A particle in a polyiamond of 19 triangles

·· ▲A ▼B ▲C ▼D ··
▲E ▼F ▲G ▼H ▲I ▼J
·· ▲K ▼L ▲M ▼N ▲O
▲P ▼Q ·· ▼R ▲S ··

These equilateral triangles of side 1 are joined along their common edges. Bound the lowest eigenvalue λ₁ of the continuum −∇² with hard walls. How fast do the bounds converge?

Bounds are rounded outwards (lower ones down, upper ones up), and the tabulated levels μ are rounded down. Gaps and errors come from the printed numbers.

The area is 19√3/4, so Faber–Krahn gives λ₁ ≥ 2.208. Along the three lattice directions, chord lengths ℓ are at most (4, 4, 3) in G and L; (4, 3, 3) in H and M; (3, 3, 3) in I and N. Each chord costs at least π²/ℓ², |∇ψ|² is 2/3 of the three squared derivatives' sum, and no triangle, listed or not, has a smaller Σ1/ℓ² than the first, so λ₁ ≥ (2π²/3)(1/16 + 1/16 + 1/9) ≥ 1.553.

Crouzeix–Raviart functions are linear on each triangle and match only at edge midpoints. Their lowest level μ obeys μu = 16u − 4s, where s sums u over the other edges of an edge's two triangles. By Collatz–Wielandt, the largest s/u for any positive u on the 20 inner edges bounds μ from below:

edge | u | s | s/u ≤
AB | 23 | 39 + 38 = 77 | 3.348
AF | 39 | 23 + 34 + 75 = 132 | 3.385
BC | 38 | 23 + 33 + 73 = 129 | 3.395
CD | 33 | 38 + 73 = 111 | 3.364
CH | 73 | 38 + 33 + 94 + 83 = 248 | 3.398
EF | 34 | 39 + 75 = 114 | 3.353
FG | 75 | 39 + 34 + 94 + 88 = 255 | 3.400
GH | 94 | 73 + 75 + 88 + 83 = 319 | 3.394
GL | 88 | 75 + 94 + 54 + 76 = 299 | 3.398
HI | 83 | 73 + 94 + 45 + 70 = 282 | 3.398
IJ | 45 | 83 + 70 = 153 | 3.400
IN | 70 | 83 + 45 + 69 + 41 = 238 | 3.400
KL | 54 | 88 + 18 + 76 = 182 | 3.371
KQ | 18 | 54 + 6 = 60 | 3.334
LM | 76 | 88 + 54 + 69 + 47 = 258 | 3.395
MN | 69 | 70 + 76 + 47 + 41 = 234 | 3.392
MR | 47 | 76 + 69 + 14 = 159 | 3.383
NO | 41 | 70 + 69 = 139 | 3.391
PQ | 6 | 18 | 3.000
RS | 14 | 47 | 3.358

So μ ≥ 16 − 4×17/5 = 12/5, from FG, IJ and IN. Liu's bound 1/λ₁ ≤ 1/μ + (0.1893h)² allows for what such functions miss on triangles of side h. With h = 1 it gives λ₁ ≥ 2.209. From above, take a continuous piecewise linear ψ with these values on the lattice with h = 1/2, where dots lie on the wall:

         ·   ·   ·   ·   ·
       ·   7   9   5   ·
     ·   9  16  14   ·   ·   ·
   ·   5  14  20  15   6   ·
 ·   ·   ·  15  19  12   ·
       ·   6  12  11   5   ·
     ·   1   ·   5   ·   ·   ·
   ·   0   ·   ·   1   ·
 ·   ·   ·       ·   ·   ·

With Σψ² = 2653 and Σψψ′ = 6160 over neighbouring pairs, λ₁ ≤ 32(7959 − 6160)/(7959 + 6160) ≤ 4.078. On finer meshes, the same two methods give:

h | edges | μ | lower | upper | gap/upper | time
1/2 | 97 | 3.006 | 2.927 | 4.071 | 28% | 10 ms
1/4 | 422 | 3.25488 | 3.2313 | 3.6537 | 12% | 20 ms
1/8 | 1756 | 3.358205 | 3.3519 | 3.5175 | 4.7% | 50 ms
1/16 | 7160 | 3.40138 | 3.39976 | 3.46718 | 1.9% | 0.5 s (also bounding λ₂ to λ₅)

Given λ₂ ≥ 6.85 from the last mesh, Lehmann–Goerisch with 2165 quartic functions narrows this to 3.43300 ≤ λ₁ ≤ 3.43333.

Against λ₁ ≈ 3.43317, halving h divides the lower bound's error by 2.51, 2.48 and 2.43 in turn, and the upper bound's by 2.89, 2.62 and 2.48. The widest corners are 300°, where ψ grows as r^(3/5), so the factor should tend to 2^(6/5) = 2.30 rather than 4.